Superlattice of three kinds of layer, with ε₁, ε₂, ε₃, ε₄, ε₅, ε₆, ε₇, ε₈ and ε₉

An infinite stack has layers of kinds A, B and C. A bracket is 1 if the layers that end at i match it, forwards or backwards, and 0 otherwise, where a dot matches any layer. The energy is the sum over i of w = ε₁[B] + ε₂[C] + ε₃[AB] + ε₄[AC] + ε₅[BC] + ε₆[A.C] + ε₇[ABA] + ε₈[ABC] + ε₉[C.C]. Bound the least energy per layer, E₀, over all sequences, for (ε₁, ε₂, ε₃, ε₄, ε₅, ε₆, ε₇, ε₈, ε₉) = (1, −2, −2, −1, −1, −1, 1, −1, 1), (1, −4, 2, −2, −1, −1, 1, 1, 1) and (−1, 2, −1, 1, 2, 1, 2, 1, 1).

A sequence is a walk v → v′ on 9 states, the last two symbols, and w(x) is the cost of appending x. For any function u, u(v′) − u(v) telescopes, so E₀ ≥ min [w + u(v′) − u(v)] over all steps. Any cycle's mean cost is an upper bound, and the best u reaches the minimum mean cycle.

For (1, −2, −2, −1, −1, −1, 1, −1, 1), no step is cheaper than appending C to AB, so E₀ ≥ −2 − 1 − 1 − 1 = −5. Let fₖ(v) = min [w + fₖ₋₁(v′)], with f₀ = 0, be the least cost of k steps from v.

v | w(A) | w(B) | w(C) | f₁ | f₂ | f₃ | f₄ | f₅ | f₆
AA | 0 | −1 | −4 | −4 | −7 | −9 | −11 | −15 | −17
AB | −1 | 1 | −5 | −5 | −7 | −9 | −12 | −15 | −17
AC | −1 | 0 | −3 | −3 | −5 | −7 | −11 | −13 | −15
BA | 0 | −1 | −3 | −3 | −6 | −8 | −10 | −14 | −16
BB | −2 | 1 | −3 | −3 | −5 | −8 | −10 | −13 | −16
BC | −1 | 0 | −2 | −2 | −4 | −7 | −10 | −12 | −14
CA | −1 | −1 | −2 | −2 | −6 | −8 | −10 | −13 | −16
CB | −4 | 1 | −2 | −4 | −7 | −10 | −12 | −14 | −18
CC | −2 | 0 | −1 | −2 | −4 | −8 | −10 | −12 | −15

Cutting the walk into free pieces of k steps gives E₀ ≥ min fₖ/k = −5, −7/2, −10/3, −3, −3, −3. Karp's algorithm finds the cycle (ABCBACC), which gives E₀ ≤ −18/7, leaving gaps of 68%, 26%, 21%, 12%, 12%, 12%. Gaps are relative to the full range of the energy per layer, from the minimum to the maximum mean cycle, 25/7. Take u = min [fₖ + (18/7)k] over k = 0 to 6. Then no excess Δ = w + u(v′) − u(v) + 18/7 is negative:

v | u | Δ(A) | Δ(B) | Δ(C)
AA | −15/7 | 18/7 | 9/7 | 0
AB | −17/7 | 20/7 | 38/7 | 0
AC | −5/7 | 10/7 | 5/7 | 0
BA | −8/7 | 11/7 | 2/7 | 0
BB | −4/7 | 0 | 25/7 | 1/7
BC | 0 | 5/7 | 0 | 2/7
CA | −6/7 | 2/7 | 0 | 5/7
CB | −18/7 | 0 | 39/7 | 22/7
CC | −2/7 | 0 | 2/7 | 11/7

Δ vanishes along CC → CA → AB → BC → CB → BA → AC → CC, which repeats (ABCBACC), so E₀ = (2ε₁ + 3ε₂ + 2ε₃ + 2ε₄ + 2ε₅ + 4ε₆ + 2ε₈)/7 = −18/7. No other cycle ties. A cheapest fault, …(ABCBACC) AACC (ABCBACC)…, pays 2/7 on CA → AA. Now vary ε₂ alone. As E₀ is concave, certificates at the crossings and limits (not shown) prove the whole table.

a ground state | E₀ | range
(C) | 1 + ε₂ | ε₂ ≤ −6
(ACC) | (2ε₂ − 3)/3 | −6 ≤ ε₂ ≤ −3
(ABCBACC) | (3ε₂ − 12)/7 | −3 ≤ ε₂ ≤ −8/5
(ABCB) | (ε₂ − 8)/4 | −8/5 ≤ ε₂ ≤ 4
(AB) | −1 | ε₂ ≥ 4

For (1, −4, 2, −2, −1, −1, 1, 1, 1), no step is cheaper than appending C to AA, so E₀ ≥ −4 − 2 − 1 = −7.

v | w(A) | w(B) | w(C) | f₁ | f₂ | f₃ | f₄
AA | 0 | 3 | −7 | −7 | −12 | −15 | −20
AB | 3 | 1 | −5 | −5 | −9 | −12 | −17
AC | −2 | 0 | −5 | −5 | −8 | −13 | −18
BA | 0 | 3 | −6 | −6 | −11 | −14 | −19
BB | 2 | 1 | −5 | −5 | −9 | −12 | −17
BC | −2 | 0 | −4 | −4 | −7 | −12 | −17
CA | −1 | 3 | −5 | −5 | −10 | −13 | −18
CB | 2 | 1 | −4 | −4 | −8 | −11 | −16
CC | −3 | 0 | −3 | −3 | −8 | −13 | −16

So E₀ ≥ min fₖ/k = −7, −6, −5, −5. Karp's algorithm finds the cycle (ACC), which gives E₀ ≤ −13/3, leaving gaps of 36%, 23%, 9.1%, 9.1%. Gaps are relative to the full range, 22/3. Take u = min [fₖ + (13/3)k] over k = 0 to 4. Then no excess Δ = w + u(v′) − u(v) + 13/3 is negative:

v | u | Δ(A) | Δ(B) | Δ(C)
AA | −10/3 | 13/3 | 10 | 0
AB | −2/3 | 17/3 | 16/3 | 0
AC | −2/3 | 5/3 | 5 | 0
BA | −7/3 | 10/3 | 9 | 0
BB | −2/3 | 14/3 | 16/3 | 0
BC | 0 | 1 | 13/3 | 1/3
CA | −4/3 | 4/3 | 8 | 0
CB | 0 | 4 | 14/3 | 1/3
CC | 0 | 0 | 13/3 | 4/3

Δ vanishes along CC → CA → AC → CC, which repeats (ACC), so E₀ = (2ε₂ + 2ε₄ + 2ε₆ + ε₉)/3 = −13/3. No other cycle ties. A cheapest fault, …(ACC) C (ACC)…, pays 4/3 on CC → CC. Now vary ε₂ alone.

a ground state | E₀ | range
(C) | 1 + ε₂ | ε₂ ≤ −8
(ACC) | (2ε₂ − 5)/3 | −8 ≤ ε₂ ≤ −2
(AACC) | (ε₂ − 4)/2 | −2 ≤ ε₂ ≤ 0
(AAC) | (ε₂ − 6)/3 | 0 ≤ ε₂ ≤ 6
(A) | 0 | ε₂ ≥ 6

For (−1, 2, −1, 1, 2, 1, 2, 1, 1), no step is cheaper than appending B to AA, so E₀ ≥ −1 − 1 = −2.

v | w(A) | w(B) | w(C) | f₁ | f₂ | f₃ | f₄
AA | 0 | −2 | 4 | −2 | −3 | −4 | −6
AB | 1 | −1 | 6 | −1 | −2 | −4 | −5
AC | 1 | 1 | 3 | 1 | −1 | −2 | −3
BA | 0 | −2 | 3 | −2 | −3 | −4 | −6
BB | −1 | −1 | 4 | −1 | −3 | −4 | −5
BC | 1 | 1 | 2 | 1 | −1 | −2 | −3
CA | 1 | −2 | 4 | −2 | −3 | −4 | −6
CB | 1 | −1 | 5 | −1 | −2 | −4 | −5
CC | 2 | 1 | 3 | 1 | 0 | −1 | −3

So E₀ ≥ min fₖ/k = −2, −3/2, −4/3, −3/2. Karp's algorithm finds the cycle (ABB), which gives E₀ ≤ −4/3, leaving gaps of 15%, 3.8%, 0, 3.8%. Gaps are relative to the full range, 13/3. Take u = min [fₖ + (4/3)k] over k = 0 to 4. Then no excess Δ = w + u(v′) − u(v) + 4/3 is negative:

v | u | Δ(A) | Δ(B) | Δ(C)
AA | −2/3 | 4/3 | 0 | 6
AB | 0 | 5/3 | 0 | 22/3
AC | 0 | 5/3 | 7/3 | 13/3
BA | −2/3 | 4/3 | 0 | 5
BB | −1/3 | 0 | 1/3 | 17/3
BC | 0 | 5/3 | 7/3 | 10/3
CA | −2/3 | 7/3 | 0 | 6
CB | 0 | 5/3 | 0 | 19/3
CC | 0 | 8/3 | 7/3 | 13/3

Δ vanishes along BB → BA → AB → BB, which repeats (ABB), so E₀ = (2ε₁ + 2ε₃)/3 = −4/3. No other cycle ties. A cheapest fault, …(ABB) B (ABB)…, pays 1/3 on BB → BB. Now vary ε₄ alone.

a ground state | E₀ | range
(AC) | (3 + 2ε₄)/2 | ε₄ ≤ −19/6
(ABBAC) | (2ε₄ − 2)/5 | −19/6 ≤ ε₄ ≤ −7/3
(ABB) | −4/3 | ε₄ ≥ −7/3